Quantum bond vibrations in a C₉H₅⁺ skeleton with two four-membered rings and one five-membered ring

In a Su–Schrieffer–Heeger model without Coulomb terms, 8 π electrons in all, each of spin ½, move on 9 carbon atoms, bonded along 1–2–3–4–5–6–7–3, 1–4, 5–9–8–6. The one-electron matrix h has −t on each of the 11 bonds, and each t is the coordinate of its own untruncated oscillator, with the potential (t − 1)²/κ and the quantum ω. In units of an unstrained bond's hopping, κ = 0.5 and ω = 0.05. Enclose the ground energy E, counted from the free oscillators' zero-point energy.

Bounds are rounded outwards (lower ones down, upper ones up), and both terms of a bond's energy are rounded so as to lower it. The tables' gaps come from the printed numbers.

At t = 1, det(x + h) = x(x − 1)(x³ + x² − 4x − 2)(x⁴ − 6x² − 2x + 2). The occupied Hückel levels are −2.545, −1.814, −1.000, −0.439, which give −11.596. A Lewis structure that doubles 1–4, 3–7, 5–9, 6–8, at t = 1.5, gives E ≤ −4·2.5 = −10.

At any geometry the electrons' energy is at least −tr|X| − μ, with X = h − μ, and tr|X| ≤ tr(A + XA⁻¹X)/2 for every matrix A > 0. That is quadratic in the t's, so H lies above a set of softened harmonic oscillators. For μ = 0 and a diagonal A, each atom adds −A/2. A bond gains −ct², with c the mean of 1/A on its two atoms, and its ground energy is −c/(1 − κc) + (ω/2)(√(1 − κc) − 1).
A = 2.1, as in McClelland's bound, gives E ≥ −9·1.05 − 11(0.625 + 0.0032) = −16.3602. Better, take A = 1.9 on the five atoms with two bonds and 2.3 on the four atoms with three bonds:
two bonds of type 2–2: c = 10/19, 1 − κc = 14/19, energy −0.7143 − 0.0036
six bonds of type 2–3: c = 210/437, 1 − κc = 332/437, energy −0.6326 − 0.0033
three bonds of type 3–3: c = 10/23, 1 − κc = 18/23, energy −0.5556 − 0.0029
So E ≥ −(5·1.9 + 4·2.3)/2 − 2·0.7179 − 6·0.6359 − 3·0.5585 = −16.2767.

From above, relaxing the bonds to t = 1 + κp, with p the bond order, moves the levels to −3.19, −2.25, −1.36, −0.69, at an elastic cost of 1.704. From the unrounded levels, that determinant gives E ≤ −13.271, and mixing in states with one phonon and one electron–hole pair gives E ≤ −13.293 (30 ms). The unrounded levels' HOMO–LUMO gap goes from 0.439 to 0.686. The tables give upper minus lower bound relative to the upper bound's gain over Hückel, here 1.697. The choice A = |X|, with μ at the Fermi level, makes the inequality exact at one geometry. At the relaxed one its diagonal is 1.53, 1.57, 1.83, 1.87, 1.87, 1.83, 1.71, 1.57, 1.53. The first two rows are worked above, and each later bound is a separate certificate with a full matrix A.
A | E ≥ | gap
a number | −16.3602 | 181%
by number of bonds | −16.2767 | 176%
|X| with every t ≈ 1.26 | no bound: the oscillators are unstable | undefined
|X| at the relaxed geometry | −13.370 | 4.5%
optimized (50 ms) | −13.365 | 4.2%

At the relaxed geometry the comparison potential touches the true one and is convex, so for classical nuclei that geometry is the global minimum (to 10⁻⁶ in energy). The optimized A leaves frequencies of 0.38, 0.38, 0.63, 0.64, 0.67, 0.68, 0.69, 0.74, 0.83, 0.88, 0.89 times ω. Against the determinant it loses 0.094, 4.3% of that in the potential's minimum and 95.7% in zero-point energy, while the phonon admixture gains 0.022. Uncertified:
bonds | Hückel p | relaxed t | mean t in the lower bound
1–2, 8–9 | 0.69 | 1.37 | 1.36
1–4, 5–9 | 0.41 | 1.18 | 1.19
2–3, 6–8 | 0.46 | 1.23 | 1.23
3–4, 5–6 | 0.33 | 1.14 | 1.15
3–7, 6–7 | 0.64 | 1.32 | 1.32
4–5 | 0.74 | 1.40 | 1.38

one change | range of relaxed t | E ≥, relaxed A | E ≥, optimized A | E ≤ | gap
ω = 0.03 | as above | −13.331 | −13.329 | −13.284 | 2.7%
ω = 0.3 | as above | −13.864 | −13.761 | −13.378 | 21%
ω = 0.5 | as above | −14.259 | −14.036 | −13.430 | 33%
ω = 1 | as above | −15.245 | −14.643 | −13.528 | 58%
κ = 0.1 | 1.03 to 1.08 | −11.948 | −11.948 | −11.932 | 4.8%
κ = 0.2 | 1.06 to 1.15 | −12.301 | −12.300 | −12.269 | 4.6%
κ = 0.3 | 1.09 to 1.23 | −12.655 | −12.654 | −12.609 | 4.4%
κ = 1.2 | 1.07 to 2.10 | unstable | −15.996 | −15.761 | 5.6%
κ = 1.5 | 1.00 to 2.42 | unstable | −17.194 | −16.865 | 6.2%